An electron in a layer with image forces and an electric field: hypervirial bounds

In effective atomic units, H = −½ d²/dz² − 0.25/z − 5z acts in the 1D continuum region 0 < z < 2, with ψ = 0 on both walls. The 1/z term is the attraction to an image charge. The electric force is 5, towards the right wall. Use moments of the density to locate E, the lowest level, and its force on the wall at z = R = 2, meaning −∂E/∂R at fixed potential.

Bounds, including intermediate ones, are rounded outwards (lower ones down, upper ones up), and the e at which the search starts is rounded down. Gaps come from the printed numbers.

With z = 2x and e = 8E, u = ψ obeys −u″ + Qu = eu, where Q = −1/x − 80x. Let ∫u² dx = 1 and w = u′(1)². For g(0) = 0, the commutator with g∂ + ∂g gives ⟨Dg⟩ = g(1)w, where Dg = ½g‴ + 2(e − Q)g′ − Q′g. So
  g = x: w = 2e + ⟨1/x⟩ + 240⟨x⟩
  g = x²: w = 4e⟨x⟩ + 3 + 400⟨x²⟩
  g = x³: w = 6e⟨x²⟩ + 3 + 5⟨x⟩ + 560⟨x³⟩
  g = x⁴: w = 8e⟨x³⟩ + 12⟨x⟩ + 7⟨x²⟩ + 720⟨x⁴⟩
  g = x⁵: w = 10e⟨x⁴⟩ + 30⟨x²⟩ + 9⟨x³⟩ + 880⟨x⁵⟩
  g = x⁶: w = 12e⟨x⁵⟩ + 60⟨x³⟩ + 11⟨x⁴⟩ + 1040⟨x⁶⟩
  g = x⁷: w = 14e⟨x⁶⟩ + 105⟨x⁴⟩ + 13⟨x⁵⟩ + 1200⟨x⁷⟩
If Dg > 0 inside and g(1) ≤ 0, the two sides have opposite signs, so no level has that e. Dg is linear in e, so checking two energies excludes all between. The windows below are placed knowing the levels, from local-energy bounds.

The term −5z is at least −10. Removing the wall at z = 2 lowers every level, to the Coulomb level n = 1, so E ≥ −0.25²/(2·1²) − 10 ≥ −10.04. The search therefore starts at e = −81.

g = x − 15x² + 48x³ − 61x⁴ + 27x⁶ has g(1) = 0 and
  x·Dg = e(2x − 60x² + 288x³ − 488x⁴ + 324x⁶) + 1 + 99x − 252x² − 6427x³ + 28500x⁴ − 43623x⁵ + 28080x⁷.
At e = −81 that is 1 − 63x + 4608x² − 29755x³ + 68028x⁴ − 43623x⁵ − 26244x⁶ + 28080x⁷, which stays above 0.77 on 0 < x < 1, coming closest near x = 0.007.
At e = −54 that is 1 − 9x + 2988x² − 21979x³ + 54852x⁴ − 43623x⁵ − 17496x⁶ + 28080x⁷, which stays above 0.52 on 0 < x < 1, coming closest near x = 0.39.
This excludes −81 ≤ e ≤ −54.

g = 3x − 22x² + 74x³ − 128x⁴ + 104x⁵ − 30x⁶ − x⁷ has g(1) = 0 and
  x·Dg = e(6x − 88x² + 444x³ − 1024x⁴ + 1040x⁵ − 360x⁶ − 14x⁷) + 3 + 156x − 446x² − 6576x³ + 40576x⁴ − 92595x⁵ + 91507x⁶ − 31200x⁷ − 1200x⁸.
At e = −54 that is 3 − 168x + 4306x² − 30552x³ + 95872x⁴ − 148755x⁵ + 110947x⁶ − 30444x⁷ − 1200x⁸, which stays above 1 on 0 < x < 1, coming closest near x = 0.03.
At e = −47 that is 3 − 126x + 3690x² − 27444x³ + 88704x⁴ − 141475x⁵ + 108427x⁶ − 30542x⁷ − 1200x⁸, which stays above 0.6 on 0 < x < 1, coming closest near x = 0.74.
This excludes −54 ≤ e ≤ −47.

g = x − 12x² + 62x³ − 201x⁴ + 354x⁵ − 299x⁶ + 95x⁷ has g(1) = 0 and
  x·Dg = e(2x − 48x² + 372x³ − 1608x⁴ + 3540x⁵ − 3588x⁶ + 1330x⁷) + 1 + 150x − 1862x² + 4413x³ + 19966x⁴ − 138034x⁵ + 312755x⁶ − 310960x⁷ + 114000x⁸.
At e = −27 that is 1 + 96x − 566x² − 5631x³ + 63382x⁴ − 233614x⁵ + 409631x⁶ − 346870x⁷ + 114000x⁸, which stays above 0.28 on 0 < x < 1, coming closest near x = 0.52.
At e = −24 that is 1 + 102x − 710x² − 4515x³ + 58558x⁴ − 222994x⁵ + 398867x⁶ − 342880x⁷ + 114000x⁸, which stays above 0.24 on 0 < x < 1, coming closest near x = 0.49.
This excludes −27 ≤ e ≤ −24.

Local-energy bounds show that the lowest level is the only one between e = −47 and −27, with the next Δ ≈ 36.1 higher. For each degree of g, linear programs extend chains of excluded windows inwards from those two values until the steps become small, each aimed part of the way to the known level and checked exactly. On what is left, any g with g(1) = 1 puts w between the extremes of Dg.
degree | new windows | e ≥ | e ≤ | gap/Δ | w ≥ | w ≤ | seconds
4 | 0 | −47 | −27 | 0.55 | – | – | 0.04
6 | 3 | −44 | −27 | 0.47 | 47 | 97 | 0.1
8 | 9 | −41.0 | −34.7 | 0.17 | 77.3 | 84.2 | 0.3
10 | 12 | −38.41 | −37.80 | 0.017 | 78.6 | 81.3 | 0.4
12 | 10 | −38.21 | −37.95 | 0.0072 | 78.7 | 80.4 | 0.5
14 | 10 | −38.160 | −38.063 | 0.0027 | 78.7 | 79.9 | 0.5
16 | 8 | −38.153 | −38.081 | 0.0020 | 78.75 | 79.55 | 0.6
The best of these give −4.7692 ≤ E ≤ −4.7601, and the force w/(2R³) = w/16 lies between 4.921 and 4.972.

The eigenfunction has e ≈ −38.15, ⟨1/x⟩ ≈ 1.715, ⟨x⟩ ≈ 0.6390 and ⟨x²⟩ ≈ 0.4332 (uncertified), so the first relation reads w ≈ −76.30 + 1.72 + 153.36 ≈ 78.8.